An organic radical with 16 nuclei, in a field

An electron spin 1/2 has H = 70 Sᶻ + Σ A S·I (model values, MHz) with 2 × ¹H (I = 1/2, A = 60), 2 × ¹⁹F (I = 1/2, A = 30), 4 × ¹⁹F (I = 1/2, A = 15), 4 × ¹H (I = 1/2, A = 12) and 4 × ²H (I = 1, A = 1). Bound the lowest energy E at M = Sᶻ + Σ Iᶻ = −9/2, −1/2 and 7/2.

Bounds are rounded outwards (lower ones down, upper ones up), and the pieces' minima and the coefficients in Hψ/ψ are rounded down. Gains and percentages come from the printed bounds.

A star of bonds has no sign problem, so by Perron–Frobenius each group's total spin K is maximal in the lowest state, K = (1, 1, 2, 2, 4). Give each a piece A S·K + βSᶻ − μm, with m = Sᶻ + Kᶻ. These sum to H − μM if Σβ = 70 + 4μ, and then E ≥ μM + the sum of their minima. Their lower Breit–Rabi levels are −A/4 − μm − ½√(A²(K+½)² + 2Aβm + β²), or AK/2 ± β/2 − μm in the stretched states m = ±(K+½). With μ = 0, β = (43, 21, 3, 3, 0) gives E ≥ −70.967 − 35.321 − 23.437 − 18.946 − 2.500 = −151.171 at every M.

Barta's bound is E ≥ min Hψ/ψ for any ψ > 0, with the off-diagonal elements made negative. View a group as 2K qubits with n up, and take ψ = Π zⁿ. To the diagonal energy, flip-flops add −Σ|A|z(2K − n)/2 with the electron up, and −Σ|A|n/(2z) with it down.

M = −9/2. The basis state Sᶻ = −1/2, Kᶻ = (1, 1, 0, −2, −4) gives E ≤ −(70 + 60×1 + 30×1 − 12×2 − 1×4)/2 = −66. With μ = −3.6 the minima are:
  A = 60, β = 11, at m = 1/2: −15 + 1.8 − ½√(90² + 660 + 11²) ≥ −60.320
  A = 30, β = 11, at m = −1/2: −7.5 − 1.8 − ½√(45² − 330 + 11²) ≥ −30.608
  A = 15, β = 16.6, at m = −1/2: −3.75 − 1.8 − ½√(37.5² − 249 + 16.6²) ≥ −24.477
  A = 12, β = 16, at m = −3/2: −3 − 5.4 − ½√(30² − 576 + 16²) ≥ −20.442
  A = 1, β = 1, at m = −7/2: −0.25 − 12.6 − ½√(4.5² − 7 + 1²) ≥ −14.738
So E ≥ −60.320 − 30.608 − 24.477 − 20.442 − 14.738 + 16.2 = −134.385. With z = (1.1, 1.1, 0.65, 0.46, 0.027), Hψ/ψ is at least:
  electron up, Σn = 5: −168.648 + 63n₁ + 31.5n₂ + 12.375n₃ + 8.76n₄ + 0.513n₅, least at (0, 0, 0, 0, 5): −166.083
  electron down, Σn = 6: 39 − 57.273n₁ − 28.637n₂ − 19.039n₃ − 19.044n₄ − 19.019n₅, least at (2, 2, 0, 2, 0): −170.908
So E ≥ −170.908 by Barta. Diagonalizing 225 states certifies [−97.672, −97.671], with ⟨Kᶻ⟩ ≈ (0.42, 0.29, −0.30, −0.71, −3.98).

M = −1/2. The basis state Sᶻ = −1/2, Kᶻ = (1, 1, 2, 0, −4) gives E ≤ −(70 + 60×1 + 30×1 + 15×2 − 1×4)/2 = −93. With μ = −2 the minima are:
  A = 60, β = 23.1, at m = 1/2: −15 + 1 − ½√(90² + 1386 + 23.1²) ≥ −64.050
  A = 30, β = 11.8, at m = 1/2: −7.5 + 1 − ½√(45² + 354 + 11.8²) ≥ −31.592
  A = 15, β = 11.6, at m = 3/2: −3.75 + 3 − ½√(37.5² + 522 + 11.6²) ≥ −23.460
  A = 12, β = 12.2, at m = 3/2: −3 + 3 − ½√(30² + 439.2 + 12.2²) ≥ −19.288
  A = 1, β = 3.3, at m = −7/2: −0.25 − 7 − ½√(4.5² − 23.1 + 3.3²) ≥ −8.668
So E ≥ −64.050 − 31.592 − 23.460 − 19.288 − 8.668 + 1 = −146.058. With z = (1.3, 1.3, 1.3, 1, 1), Hψ/ψ is at least:
  electron up, Σn = 9: −223 + 69n₁ + 34.5n₂ + 17.25n₃ + 12n₄ + n₅, least at (0, 0, 0, 1, 8): −203
  electron down, Σn = 10: 39 − 53.077n₁ − 26.539n₂ − 13.27n₃ − 12n₄ − n₅, least at (2, 2, 4, 2, 0): −197.312
So E ≥ −203 by Barta. Diagonalizing 424 states certifies [−112.117, −112.116], with ⟨Kᶻ⟩ ≈ (0.81, 0.80, 1.29, 0.96, −3.98).

M = 7/2. The basis state Sᶻ = −1/2, Kᶻ = (1, 1, 2, 2, −2) gives E ≤ −(70 + 60×1 + 30×1 + 15×2 + 12×2 − 1×2)/2 = −106. With μ = −0.5 the minima are:
  A = 60, β = 38, at m = 1/2: −15 + 0.25 − ½√(90² + 2280 + 38²) ≥ −69.120
  A = 30, β = 19, at m = 1/2: −7.5 + 0.25 − ½√(45² + 570 + 19²) ≥ −34.435
  A = 15, β = 3, at m = 3/2: −3.75 + 0.75 − ½√(37.5² + 135 + 3²) ≥ −22.687
  A = 12, β = 3, at m = 3/2: −3 + 0.75 − ½√(30² + 108 + 3²) ≥ −18.196
  A = 1, β = 5, at m = −5/2: −0.25 − 1.25 − ½√(4.5² − 25 + 5²) ≥ −3.750
So E ≥ −69.120 − 34.435 − 22.687 − 18.196 − 3.750 − 1.75 = −149.938. With z = (1.5, 1.5, 2.2, 2.9, 46), Hψ/ψ is at least:
  electron up, Σn = 13: −493.6 + 75n₁ + 37.5n₂ + 24n₃ + 23.4n₄ + 23.5n₅, least at (0, 0, 1, 4, 8): −188
  electron down, Σn = 14: 39 − 50n₁ − 25n₂ − 10.91n₃ − 8.069n₄ − 0.511n₅, least at (2, 2, 4, 4, 2): −187.938
So E ≥ −188 by Barta. Diagonalizing 296 states certifies [−119.1207, −119.1206], with ⟨Kᶻ⟩ ≈ (0.95, 0.99, 1.99, 1.99, −1.99).

Each bound's distance from the upper end of E's enclosure, relative to that end's gain below the basis state. The last two bounds optimize a log ψ that is quadratic in the n's:
M | gain | pieces | Barta | quadratic, lower | quadratic, upper
−9/2 | 31.671 | 116% | 231% | −99.86 (6.9%) | −97.597 (0.23%)
−1/2 | 19.116 | 178% | 475% | −114.93 (15%) | −112.061 (0.29%)
7/2 | 13.1206 | 235% | 525% | −122.14 (23%) | −119.1168 (0.029%)